Spin conditions in density-matrix bounds: AsCl, (12e, 8o)

The bond length is set to 2.16 Å. H is the Coulomb Hamiltonian of 12 electrons in the 8 natural orbitals of a CASSCF/cc-pVTZ solution, averaged equally over ³A₂ and ¹A₁, with 19 inner orbitals (10 a₁, 1 a₂, 4 b₁, 4 b₂) kept full. This finite model is defined by its integrals in double precision, and its lower bounds say nothing about the continuum.

Orbitals (C2v labels; main atomic weights):
1 (a₁): Cl 3sσ
2 (a₁): σ on As; As 4s 86%
3 (b₁), 4 (b₂): Cl 3pπ
5 (a₁): σ; Cl 3p 68%, As 4p 29%
6 (b₁), 7 (b₂): As 4pπ
8 (a₁): σ*; As 4p 56%, Cl 3p 25%, non-valence 10%

The determinant Φ with occupations |22222110⟩ and unpaired spins up lies at −2693.7751 hartree. E is H's lowest triplet eigenvalue, in millihartree (mEh) from there, and −E will be called the correlation energy. How much does each way of imposing the spin tighten the lower bound, and can the bounds order the triplet and the singlet of this H?

Energy bounds are rounded outwards (lower ones down, upper ones up). The gaps and percentages that follow come from the printed numbers.

⟨H⟩ is linear in the one- and two-electron density matrices (the moments), so its minimum under conditions that every state obeys is a lower bound, here certified in interval arithmetic. The minimizing moments are called the optimum. With annihilators a, occupations n = a†a and their total N, ⟨B†B⟩ ≥ 0 for any linear combination B of monomials aa (D), a†a† (Q) or a†a (G). For aaa (T1) or a†aa (T2), the three-electron terms cancel in ⟨B†B + BB†⟩ ≥ 0. T2′ is ⟨B†B + CC†⟩ ≥ 0, where C is of type a†aa and B adds single annihilators to it.

Full CI (96 ³A₂ functions) gives a state Ψ with the leading weights |22222110⟩ 0.976, |22220112⟩ 0.010, |22121211⟩ 0.0037, |22211121⟩ 0.0037, |22221111⟩ 0.0016, |20222112⟩ 0.0014 and occupations 1.999, 1.996, 1.995, 1.995, 1.969, 1.005, 1.005, 0.035. Ψ proves E ≤ −23.347 and is numerically exact, so a lower bound's gap to that is its own slack. The lowest singlet (¹A₁, led by |22222200⟩ 0.488, |22222020⟩ 0.488) is at most 14.970 and the lowest quintet (⁵A₂, led by |22221111⟩ 0.914, |21222111⟩ 0.059) is at most 274.2.

With only ⟨X(N − 12)⟩ = 0, for X = 1 or a†a, every spin is admitted. ⟨X(S_z − 1)⟩ = 0 admits every S ≥ 1. ⟨S²⟩ = 2 on spin-averaged moments admits mixtures, such as 2/3 singlet and 1/3 quintet (2/3×0 + 1/3×6 = 2). Those trial states give 2/3×14.970 + 1/3×274.2 ≈ 101.4, which is above E, so this mixture does no harm. One can also fix ⟨S²⟩ together with any S_z of the triplet. In the top component, S_z = 1, which is Ψ's and has 7 ↑ and 5 ↓ electrons, ⟨S₋S₊⟩ = 2 − 1×2 = 0, so ⟨XS₊⟩ = 0 as well.

Lower bounds on E, with gaps over the correlation energy (– was not run):
imposed | moments | DQG | DQG+T1 | DQG+T1+T2′ | seconds | ⟨S²⟩ at DQG
no spin | 352 | −25.95 (11%) | −25.36 (8.6%) | −23.434 (0.37%) | 0.1/0.3/1.8 | 1.98
S², averaged | 352 | −25.82 (11%) | −25.233 (8.1%) | −23.434 (0.37%) | 0.1/0.3/1.7 | 2.00
S_z = 1 alone | 876 | −23.752 (1.7%) | −23.599 (1.1%) | – | 0.8/1.4 | 2.00
S², S_z = 0 | 876 | −25.344 (8.6%) | −24.747 (6.0%) | – | 0.7/1.2 | 2.00
S², S_z = 1, S₊ | 876 | −23.739 (1.7%) | −23.596 (1.1%) | −23.350 (0.013%) | 0.8/1.3/10 | 2.00

The top component closes 84% of the averaged DQG gap.

Even in the top component, the DQG optimum violates T1, for example on orbitals 2 [σ on As], 5 [σ] and 8 [σ*]. Take B₁ = a₅↓a₂↓a₂↑ and B₂ = a₈↓a₈↑a₅↓ (braces are anticommutators).
rounded mean of | Ψ | DQG
{B₁†, B₁} = n₂↑n₂↓n₅↓ + (1−n₂↑)(1−n₂↓)(1−n₅↓) = 1 − n₂↑ − n₂↓ − n₅↓ + n₂↑n₂↓ + n₂↑n₅↓ + n₂↓n₅↓ | 0.98299 | 0.98326
{B₂†, B₂} = n₅↓n₈↑n₈↓ + (1−n₅↓)(1−n₈↑)(1−n₈↓) | 0.00204 | 0.00149
{B₁†, B₂} = [n₅↓ + (1−n₅↓)]a†₂↑a†₂↓a₈↓a₈↑ = a†₂↑a†₂↓a₈↓a₈↑ | −0.03644 | −0.04031
In the last column the cross term's size exceeds the Cauchy–Schwarz limit √(0.98326×0.00149) = 0.03828. For B = B₁ + 21B₂, ⟨B†B + BB†⟩ = 0.98326 + 441×0.00149 − 42×0.04031 = −0.05267, against 0.35215 in Ψ. Alone, this 2×2 block gives E ≥ −23.737, closing 0.5% of the gap.

There too, the DQG optimum violates T2, for example on orbitals 2 [σ on As], 5 [σ], 6 [As 4pπ] and 8 [σ*]. Take B₁ = a†₈↑a₅↓a₂↓, B₂ = a†₂↑a₈↓a₅↓ and B₃ = a†₆↑a₆↓a₂↓, with {B₂†, B₃} = 0.
rounded mean of | Ψ | DQG
{B₁†, B₁} = n₂↓n₅↓(1−n₈↑) + (1−n₂↓)(1−n₅↓)n₈↑ = n₈↑ + n₂↓n₅↓ − n₂↓n₈↑ − n₅↓n₈↑ | 0.97726 | 0.97722
{B₂†, B₂} = (1−n₂↑)n₅↓n₈↓ + n₂↑(1−n₅↓)(1−n₈↓) | 0.00222 | 0.00184
{B₃†, B₃} = n₂↓(1−n₆↑)n₆↓ + (1−n₂↓)n₆↑(1−n₆↓) | 0.00219 | 0.00166
{B₁†, B₂} = [n₅↓ + (1−n₅↓)]a†₂↑a†₂↓a₈↓a₈↑ = a†₂↑a†₂↓a₈↓a₈↑ | −0.03644 | −0.04031
{B₁†, B₃} = −[n₂↓ + (1−n₂↓)]a†₅↓a†₆↑a₈↑a₆↓ = −a†₅↓a†₆↑a₈↑a₆↓ | −0.01927 | −0.01980
For B = B₁ + 16B₂ + 9B₃, the last column gives ⟨B†B + BB†⟩ = 0.97722 + 256×0.00184 + 81×0.00166 − 32×0.04031 − 18×0.01980 = −0.06360, against 0.21003 in Ψ. Alone, this 3×3 block gives E ≥ −23.735, closing 1.0% of the gap.

With averaged moments, the DQG optimum violates T1, for example on orbitals 5 [σ], 6 [As 4pπ] and 8 [σ*]. Take B₁ = a₈↓a₈↑a₆↑, B₂ = a₆↑a₅↓a₅↑, B₃ = a₈↑a₆↑a₅↓ and B₄ = a₈↑a₆↓a₅↑.
rounded mean of | averaged Ψ | DQG
{B₁†, B₁} = n₆↑n₈↑n₈↓ + (1−n₆↑)(1−n₈↑)(1−n₈↓) = 1 − n₆↑ − n₈↑ − n₈↓ + n₆↑n₈↑ + n₆↑n₈↓ + n₈↑n₈↓ | 0.4948 | 0.4979
{B₂†, B₂} = n₅↑n₅↓n₆↑ + (1−n₅↑)(1−n₅↓)(1−n₆↑) | 0.4956 | 0.4962
{B₃†, B₃} = n₅↓n₆↑n₈↑ + (1−n₅↓)(1−n₆↑)(1−n₈↑) | 0.0056 | 0.0049
{B₄†, B₄} = n₅↑n₆↓n₈↑ + (1−n₅↑)(1−n₆↓)(1−n₈↑) | 0.0021 | 0.0021
{B₁†, B₂} = [n₆↑ + (1−n₆↑)]a†₈↑a†₈↓a₅↓a₅↑ = a†₈↑a†₈↓a₅↓a₅↑ | −0.1000 | −0.1042
{B₁†, B₃} = [n₆↑n₈↑ − (1−n₆↑)(1−n₈↑)]a†₈↓a₅↓ = −(1 − n₆↑ − n₈↑)a†₈↓a₅↓ | 0.0119 | 0.0182
{B₁†, B₄} = −[n₈↑ + (1−n₈↑)]a†₆↑a†₈↓a₆↓a₅↑ = −a†₆↑a†₈↓a₆↓a₅↑ | −0.0142 | −0.0274
{B₂†, B₃} = [n₅↓n₆↑ − (1−n₅↓)(1−n₆↑)]a†₅↑a₈↑ = −(1 − n₅↓ − n₆↑)a†₅↑a₈↑ | −0.0118 | −0.0181
{B₂†, B₄} = [n₅↑ + (1−n₅↑)]a†₅↓a†₆↑a₈↑a₆↓ = a†₅↓a†₆↑a₈↑a₆↓ | 0.0142 | 0.0274
{B₃†, B₄} = [n₈↑ + (1−n₈↑)]a†₅↓a†₆↑a₆↓a₅↑ = a†₅↓a†₆↑a₆↓a₅↑ | −0.0006 | 0.0011
For B = B₁ − B₂ − 6B₃ + 12B₄, the last column gives ⟨B†B + BB†⟩ = 0.4979 + 0.4962 + 36×0.0049 + 144×0.0021 + 2×0.1042 − 12×0.0182 − 24×0.0274 − 12×0.0181 − 24×0.0274 − 144×0.0011 = −0.2279, against 0.8148 in the averaged Ψ.

The singlet is bounded with averaged moments and ⟨S²⟩ = 0. With the top component's bounds and the two trial energies, that encloses its height above the triplet.
conditions | singlet ≥ | at least | at most
DQG | 13.706 | 13.706 − (−23.347) = 37.053 | 14.970 − (−23.739) = 38.709
DQG+T1 | 14.043 | 14.043 − (−23.347) = 37.390 | 14.970 − (−23.596) = 38.566
DQG+T1+T2′ | 14.935 | 14.935 − (−23.347) = 38.282 | 14.970 − (−23.350) = 38.320
DQG proves that the triplet is the lower of the two in these orbitals, and the last rung pins the splitting to a width of 0.038, or 0.099% of the trial energies' difference.